The ground-state spin of Cu₈Mn₂ as a pair of 5-rings joined by one bond

Sites 1, 3, 4, 5, 6, 8, 9, 10 are Cu²⁺ (s = 1/2); sites 2, 7 are Mn²⁺ (s = 5/2). H = Σ J Sᵢ·Sⱼ over 11 bonds (model values, cm⁻¹):
J = 60 on 1–5, 3–4, 4–5, 6–10, 8–9, 9–10
J = 30 on 1–6
J = 10 on 1–2, 2–3, 6–7, 7–8
Without diagonalizing, which total spin from 0 to 9 has the least energy E(S)? M is the total Sᶻ.

Bounds are rounded outwards (lower ones down, upper ones up). Differences and the percentage come from the printed bounds.

Lieb–Mattis fails on the loop 1–2–3–4–5–1, with its 5 antiferromagnetic bonds. A best collinear state turns 3, 5, 6, 9 down and frustrates 1–2, 7–8, for an energy −147.5 + 2×25 = −97.5 and |M| = 5. Others tie with it at |M| = 0.

S(A) sums the spins on the sites A, and a ⊗ b → c gives the sizes of two spins and of their sum. In a coupled state Sᵢ acts as gᵢS(A) (projection theorem), with g = 1 at first. Joining A to B adds the energy K times the product S(A)·S(B), where K = Σ J gᵢgⱼ over the bonds between them:
  S₈ with S₉, 1/2 ⊗ 1/2 → 0: product (0 − 0.75 − 0.75)/2 = −0.75, K = 60, energy −45.
  S₃ with S₄, 1/2 ⊗ 1/2 → 0: product (0 − 0.75 − 0.75)/2 = −0.75, K = 60, energy −45.
  S₁ with S₅, 1/2 ⊗ 1/2 → 0: product (0 − 0.75 − 0.75)/2 = −0.75, K = 60, energy −45.
  S₆ with S₁₀, 1/2 ⊗ 1/2 → 0: product (0 − 0.75 − 0.75)/2 = −0.75, K = 60, energy −45.
  S₂ with S₇, 5/2 ⊗ 5/2 → 0: product (0 − 8.75 − 8.75)/2 = −8.75, K = 0, energy 0.
So min E ≤ −4×45 = −180, with S = 0. A matrix-product state certifies E(0) ≤ −204.17. Any sector with a lower bound above that is out.

Split H − 67.5M into solvable pieces, whose minima add up to a lower bound. M′ is a piece's own M:
  10 S₁·S₂ − 30M′ is least at 1/2 ⊗ 5/2 → 2: 10×(−1.75) − 30×2 = −77.5; likewise S₆·S₇
  37.5 S₁·S₅ − 37.5M′ is least at 1/2 ⊗ 1/2 → 0: 37.5×(−0.75) − 37.5×0 = −28.125; likewise S₆·S₁₀
  10 S₂·S₃ − 30M′ is least at 5/2 ⊗ 1/2 → 2: 10×(−1.75) − 30×2 = −77.5; likewise S₇·S₈
  37.5 S₃·S₄ − 37.5M′ is least at 1/2 ⊗ 1/2 → 0: 37.5×(−0.75) − 37.5×0 = −28.125; likewise S₈·S₉
  30 S₄·S₅ − 30M′ is least at 1/2 ⊗ 1/2 → 0: 30×(−0.75) − 30×0 = −22.5; likewise S₉·S₁₀
  15 S₁·S(5,6) is least at 1/2 ⊗ 1 → 1/2: 15×(−1) = −15; likewise S₆·S(1,10)
  22.5 S₄·S(3,5) is least at 1/2 ⊗ 1 → 1/2: 22.5×(−1) = −22.5; likewise S₉·S(8,10)
  7.5 S₅·S(1,4) is least at 1/2 ⊗ 1 → 1/2: 7.5×(−1) = −7.5; likewise S₁₀·S(6,9)
Bonds in several pieces get their full J: 37.5 + 15 + 7.5 = 60 on 1–5; 2×15 = 30 on 1–6; 37.5 + 22.5 = 60 on 3–4; 30 + 22.5 + 7.5 = 60 on 4–5 (and bonds equivalent by symmetry). The pieces' fields total 37.5 + 30 = 67.5 on 1, 3, 4, 5, 6, 8, 9, 10; 2×30 = 60 on 2, 7. The field missing on single spins costs at most 2×7.5×(5/2) = 37.5. The sum is −2×77.5 − 2×28.125 − 2×77.5 − 2×28.125 − 2×22.5 − 2×15 − 2×22.5 − 2×7.5 − 37.5 = −595, so at M = S, E(S) ≥ −595 + 67.5S. That reaches −204.17 at S ≈ 5.79, and excludes S ≥ 6.

A moment bound minimizes ⟨H⟩ requiring only ⟨O†O⟩ ≥ 0 for spin polynomials O of a given degree (at degree 3, scalars and vectors on connected sites), and that S² acts as S(S+1) in the moments used. Optimality adds two facts about a sector's lowest state: ⟨[H, Sᵢ·Sⱼ×Sₖ]⟩ = 0, and ⟨[O, [H, O]]⟩ ≥ 0 for O = Σ c Sᵢ·Sⱼ. Certified bounds on E(S) (costs are for S = 0), with a dash where one wasn't run:
S | multiplets | degree 1 (25 moments, <0.1 s) ≥ | degree 2 (392, 0.2 s) ≥ | + optimality (392, 0.5 s) ≥ | + degree 3 (729, 0.9 s) ≥ | trial ≤
0 | 70 | −329.67 | −206.86 | −205.63 | −204.21 | −204.17
1 | 182 | −329.67 | −207.07 | −205.79 | −204.19 | −204.10
2 | 237 | −329.67 | −207.06 | −205.77 | −204.10 | −203.95
3 | 245 | −329.67 | −206.95 | −205.66 | −203.92 | −203.74
4 | 219 | −328.04 | −206.67 | −205.37 | −203.64 | –
5 | 163 | −317.10 | −203.90 | – | – | –
The spins not listed are already excluded.

Degree 1 removes none; degree 2 removes S = 5; optimality removes none; degree 3 removes S = 2, 3 and 4. E(0) is enclosed to 0.04 cm⁻¹ (0.020% of 204.17). The bounds don't decide between S = 0 and 1. The trial energy for S = 1 is 0.07 cm⁻¹ above that for 0, and E(1) is enclosed to 0.09.

Uncertified, symmetrized ⟨Sᵢ·Sⱼ⟩ at S = 0 in the last relaxation (trial state in brackets), for one bond of each symmetry class: −0.49 (−0.49) on 1–2, −0.64 (−0.64) on 1–5, −0.17 (−0.17) on 1–6, −0.40 (−0.39) on 2–3, −0.67 (−0.67) on 3–4, −0.21 (−0.21) on 4–5.